Thermal magnetization of the spin-½ transverse-field Ising antiferromagnet on the medial martini lattice at T = 5

The infinite medial martini lattice has sites A to F in each cell (x,y). The bonds are A–B, A–C, A–E(1,−1), A–F(0,−1), B–C, B–D, B–E, C–D, C–F, D–E, D–F, E–F(−1,0) and their translates, where a bare letter means cell 0. Each site has Pauli matrices X, Y, Z, and H is the sum of XᵢXⱼ over bonds and −3 Zᵢ over sites. Bound ⟨Z₁⟩, where spin 1 is on A, in any equilibrium state at temperature T = 5 that has all of H's symmetries.

Bounds are rounded outwards (lower ones down, upper ones up), unless marked "about". Gaps come from the printed numbers.

In equilibrium no local operator a can lower the free energy, which gives the energy–entropy balance ⟨a†[H,a]⟩/T ≥ ⟨a†a⟩ ln(⟨a†a⟩/⟨aa†⟩). The right side is convex, and so at least its tangent (1 + t)⟨a†a⟩ − c⟨aa†⟩ whenever c ≥ eᵗ.

Number the nearby sites 2 = B, 3 = C, 4 = E(1,−1), 5 = F(0,−1), 6 = D, 7 = E. Then [H, X₁] = −6iY₁ and [H, Z₁] = −2iY₁X₂ − 2iY₁X₃ − 2iY₁X₄ − 2iY₁X₅, and so on. Symmetry, with complex conjugation, reduces the averages needed below to m₁ = ⟨Z₁⟩, m₂ = ⟨X₁X₂⟩ and m₃ = ⟨X₁X₄⟩. Each inequality is scaled to whole numbers.

For a lower bound:
a = X₁ + iY₁ has ⟨a†a⟩ = 2 − 2m₁, ⟨aa†⟩ = 2 + 2m₁ and ⟨a†[H,a]⟩ = −12 + 12m₁ − 4m₂ − 4m₃, and with t = −1/4, c = 11/14 gives −163 + 383m₁ − 56m₂ − 56m₃ ≥ 0.
As no m exceeds 1 in size, m₁ ≥ 51/383, about 0.133.

For an upper bound:
a = X₁ − iY₁ has ⟨a†a⟩ = 2 + 2m₁, ⟨aa†⟩ = 2 − 2m₁ and ⟨a†[H,a]⟩ = 12 + 12m₁ − 4m₂ − 4m₃, and with t = 3/2, c = 9/2 gives 16 − 29m₁ − 2m₂ − 2m₃ ≥ 0.
As no m exceeds 1 in size, m₁ ≤ 20/29, about 0.690.

Imposing this for every a on k connected sites, at 12 equally spaced t up to ±1.375, with stationarity and positive density matrices on k + 1 sites, is a semidefinite program. Gaps are relative to the last interval's midpoint, 0.509.
k | shapes of k sites | unknown averages | m₁ ≥ | m₁ ≤ | gap | time
1 | 2 | 11 | 0.263 | 0.649 | 76% | 0.1 s
2 | 3 | 60 | 0.406 | 0.565 | 31% | 0.5 s
3 | 7 | 404 | 0.468 | 0.550 | 16% | 12 s

At k = 3, the range is [−0.957, 0.975] without the balance inequalities, [0.467, 0.971] with only the negative t, [0.330, 0.550] with only the positive t, and [0.458, 0.559] with four t up to ±1.125. Leaving out stationarity gives [0.453, 0.553]. At other temperatures, with the t spaced to suit, it is [0.144, 0.152] at T = 20, [0.272, 0.300] at T = 10, [0.682, 0.830] at T = 5/2 and [0.838, 0.960] at T = 5/4.